Inner projections for two electrons on a sphere

Two electrons on the surface of a sphere in ℝ³ have H = −½(∇₁² + ∇₂²) + V, with V = 2/r along the chord r, for unit radius. For a radius of 2 bohr the energy is E/4 hartree. E is the second level of symmetry ¹P°, whose states are functions of r times z₁ + z₂.

Bounds are rounded outwards (lower ones down, upper ones up). Gaps come from the printed numbers.

Write the state as f(r) times the free state with orbital momenta 0 and 1. On f, H = 1 + K + V, and means ⟨…⟩ have the weight r(4 − r²) on [0, 2]. Here Krᵏ = ¼k(k + 4) rᵏ − k² rᵏ⁻², so Kr = −1/r + (5/4)r and Kr² = −4 + 3r². Its levels are 0, 3, 8, 15, … ⟨Krᵏ⟩ = 0 and ⟨r⟩ = 16/15 give ⟨r⁻¹⟩ = 4/3, ⟨r²⟩ = 4/3, ⟨r³⟩ = 64/35, ⟨r⁴⟩ = 8/3 and ⟨r⁵⟩ = 256/63.

Schwarz's inequality gives V ≥ |g⟩⟨g|/⟨g²/V⟩ for any g. Choosing g = (K − ε)f makes this weaker repulsion solvable: it lifts as many of K's levels above ε as the quadratic form G = ⟨fg⟩ + ⟨g²/V⟩ has negative directions. Try f = 1 − (3/4)r², with Kf = 3 − (9/4)r² and 1/V = r/2:
⟨f²⟩ = ⟨1 − (3/2)r² + (9/16)r⁴⟩ = 1 − 2 + 3/2 = 1/2
⟨rf²⟩ = ⟨r − (3/2)r³ + (9/16)r⁵⟩ = 16/15 − 96/35 + 16/7 = 64/105.
So G = (32/105)(ε − 3)² − (1/2)(ε − 3), negative from 3.000 to 4.641. Hence E − 1 ≥ 4.640.

At ε = 5.5, one of two levels must be lifted:
f = 1 + 2.36r − 2.36r²
g = −2.36/r + 3.94 − 10.03r + 5.9r²
⟨fg⟩ ≈ ⟨−2.36/r − 1.6296 + 4.838r − 27.0692r² + 37.5948r³ − 13.924r⁴⟩ ≈ −4.09389
⟨g²/V⟩ ≈ ⟨2.7848/r − 9.2984 + 31.4326r − 53.4422r² + 73.54645r³ − 59.177r⁴ + 17.405r⁵⟩ ≈ 4.09119.
G ≈ −0.00270 < 0, so E − 1 ≥ 5.5. Bazley's projection on 2, 3, 4, 8 and 16 of K's eigenfunctions gives 5.118, 5.394, 5.482, 5.582 and 5.623.

Building f from the first n of 1, r, r², …, with Rayleigh–Ritz in the same, encloses E − 1. Gaps are relative to V's shift of this level, about 2.66.
n | lower | upper | gap | time
3 | 5.50 | 5.74 | 9.0% | 10 ms
4 | 5.65617 | 5.65638 | 0.0079% | 20 ms
6 | 5.656348175 | 5.656348197 | 8.3×10⁻⁷% | 20 ms
So 6.656348175 ≤ E ≤ 6.656348197.